The hyperfine ground state of a manganese ion with 13 nuclei

A spin 3/2, S₁, has H = Σ A S₁·I (model values, MHz) with 1 × ⁵⁵Mn (I = 5/2, A = 60), 6 × ³⁵Cl (I = 3/2, A = 50) and 6 × ¹⁴N (I = 1, A = 2). Bound the lowest energy E₀.

Bounds are rounded outwards (lower ones down, upper ones up), term by term in the sums for δ. Errors come from the printed bounds.

E₀ is at least the sum of the minima of H's parts, and for spins a ≤ b a dot product lies between −a(b+1) and ab. Nucleus by nucleus, E₀ ≥ −60×(3/2)×(5/2 + 1) − 6×50×(3/2)×(3/2 + 1) − 6×2×1×(3/2 + 1) = −1470.

Call the groups' total spins S₂ to S₄. A star of bonds has no sign problem, so by Perron–Frobenius the ground state has each at its largest size, K = 5/2 for S₂, 6×3/2 = 9 for S₃ and 6×1 = 6 for S₄. Lieb–Mattis gives its total spin, S = |5/2 + 9 + 6 − 3/2| = 16. The collinear state gives E₀ ≤ −(3/2)×(60×5/2 + 50×9 + 2×6) = −918, and group by group E₀ ≥ −60×(3/2)×(5/2 + 1) − 50×(3/2)×(9 + 1) − 2×(3/2)×(6 + 1) = −1086.

Slice the couplings into nested layers, each with one coupling to a sum of spins S(…):
  10 S₁·S₂ ≥ −10×(3/2)×(5/2 + 1) = −52.5
  48 S₁·S(2,3) ≥ −48×(3/2)×(23/2 + 1) = −900
  2 S₁·S(2,3,4) ≥ −2×(3/2)×(35/2 + 1) = −55.5
So E₀ ≥ −1008.

Split S₁ into 3 spins 1/2, and minimize each alone. For spin 1/2 and A > 0 the ground state has every group up and the central spin down, mixed with single flip-flops. Its energy is −ΣAK/2 − δ, where the secular equation reads δ = Σ A²K/(2ΣAK + 2δ − A). Here 2ΣAK = 1224 and A²K = 60²×5/2 = 9000, 50²×9 = 22500, 2²×6 = 24. The right side falls with δ, so upper and lower bounds alternate, starting from half the largest A:
  δ ≤ 30 gives δ ≥ 9000/1224 + 22500/1234 + 24/1282 ≥ 7.35 + 18.23 + 0.01 = 25.59
  δ ≥ 25.59 gives δ ≤ 9000/1215.18 + 22500/1225.18 + 24/1273.18 ≤ 7.41 + 18.37 + 0.02 = 25.8
So E₀ ≥ −3×(1224/4 + 25.8) = −995.4.

From above, couple spins of sizes a and b to c (a ⊗ b → c), step by step. In a coupled state Sᵢ acts as gᵢS(X) (projection theorem), with g = 1 at first. Joining X to Y adds the energy G times the product S(X)·S(Y), where G = Σ A gᵢgⱼ over the bonds between them:
  Align S(2,3) to 23/2: g = 5/23 for spin 5/2 and 18/23 for spin 9.
  S₁ with S(2,3), 3/2 ⊗ 23/2 → 10: product (110 − 3.75 − 143.75)/2 = −18.75, G = 60×(5/23) + 50×(18/23) = 1200/23, energy −22500/23; g scales by (3.75 − 18.75)/110 = −3/22 and 25/22.
  S(1,2,3) with S₄, 10 ⊗ 6 → 16: product (272 − 110 − 42)/2 = 60, G = 2×(−3/22) = −3/11, energy −180/11.
So E₀ ≤ −22500/23 − 180/11 < −994.62, with S = 16.

Diagonalizing 20 states certifies −995.18 ≤ E₀ ≤ −995.17 MHz. Measured from the upper end, and relative to the 77.17 that it gains below the collinear state, the errors are 615% for nuclei, 118% for groups, 17% for layers, 0.30% for δ and 0.71% for the coupled state. At total Sᶻ = 16, ⟨Sᶻ⟩ ≈ −1.368 for S₁, 2.463 for S₂, 8.906 for S₃ and 6.000 for S₄, which add up to it apart from rounding.